Nucleation of superconductivity in a film in a stepped magnetic field

The linearized Ginzburg–Landau operator H = −∂²/∂x² + (−i∂/∂y − A(x))² acts in the continuum strip, with ψ = 0 at x = 0 and ∂ψ/∂x = −½ψ at x = 2.5. The field B = A′ is 0 for 0 < x < 0.5, 0.5 for 0.5 < x < 1.5 and 0 for 1.5 < x < 2.5, and A(0) = 0. Enclose E, the bottom of the spectrum.

Bounds are rounded outwards (lower ones down, upper ones up), and the least values of G and the parabolas' minima are rounded down. Gaps come from the printed numbers.

Here A = 0, ½x − 0.25 and 0.5 in turn. For ψ = e^(iky)f(x), the potential for f is (A − k)², with lowest level E(k).

From above, take f = 4x − x² on 0 < x < 2.5.
x | ∫f² | ∫f′² | ∫Af² | ∫A²f²
0 to 0.5 | 263/480 | 37/6 | 0 | 0
0.5 to 1.5 | 2123/240 | 13/3 | 2579/960 | 6533/6720
1.5 to 2.5 | 3683/240 | 1/3 | 3683/480 | 3683/960
The best k is ⟨A⟩ ≈ 0.4187, with energy 0.4379 + 0.1944 − 0.1753 + 0.2842 (the last from the boundary), so E ≤ 0.742.

At k = 0.4, for any continuous F, expanding ∫(f′ + Ff)² ≥ 0 bounds E(k) by the least of G = F′ − F² + (A − 0.4)².
x | F | G | least
0 to 0.25 | −2 + 4.28x | 0.44 + 17.12x − 18.3184x² | 0.440
0.25 to 0.5 | −1.22 + 1.16x | −0.1684 + 2.8304x − 1.3456x² | 0.455
0.5 to 0.75 | −0.98 + 0.68x | 0.1421 + 0.6828x − 0.2124x² | 0.430
0.75 to 1 | −0.92 + 0.6x | 0.1761 + 0.454x − 0.11x² | 0.454
1 to 1.25 | −0.84 + 0.52x | 0.2369 + 0.2236x − 0.0204x² | 0.440
1.25 to 1.5 | −0.79 + 0.48x | 0.2784 + 0.1084x + 0.0196x² | 0.444
1.5 to 1.75 | −0.73 + 0.44x | −0.0829 + 0.6424x − 0.1936x² | 0.445
1.75 to 2 | −0.73 + 0.44x | −0.0829 + 0.6424x − 0.1936x² | 0.427
2 to 2.25 | −0.89 + 0.52x | −0.2621 + 0.9256x − 0.2704x² | 0.451
2.25 to 2.5 | −1.07 + 0.6x | −0.5349 + 1.284x − 0.36x² | 0.425
The boundary term has the right sign, as F(2.5) = 0.43 ≤ 0.5, so E(0.4) ≥ 0.425, against an uncertified estimate of 0.728.

A ranges from 0 to 0.5, and beyond those k the potential only rises. In between, E(k) − k² is a minimum of functions linear in k, so it's concave and lies above its chords. Fine step potentials bound E(k) at each node:
k | E(k) ≥ | parabola below E back to the last node (rounded) | its minimum
0 | 0.903 | – | –
0.5 | 0.733 | k² − 0.8400k + 0.9030 | 0.726 at 0.42
The weakest stretch, 0 to 0.5, gives E ≥ 0.726.

Finite elements at k = 0.423 give E ≤ 0.727685. Adding nodes where the bound is weakest, with each E(k) bounded to five places:
nodes | weakest k | lower | gap/max abs(B) | seconds
2 | 0.42 | 0.72703 | 0.0013 | 0.05
4 | 0.42 | 0.727666 | 3.8e-5 | 0.09
With 4 nodes, the parabolas stay above the unrounded upper bound outside [0.4, 0.5], so any minimizing k lies there.

At k = 0.423, ⟨x⟩ ≈ 1.65, ⟨(A − k)²⟩ ≈ 0.0176 and E″ ≈ 2.0, and the regions hold 0.0179, 0.3596 and 0.6225 of the state (uncertified).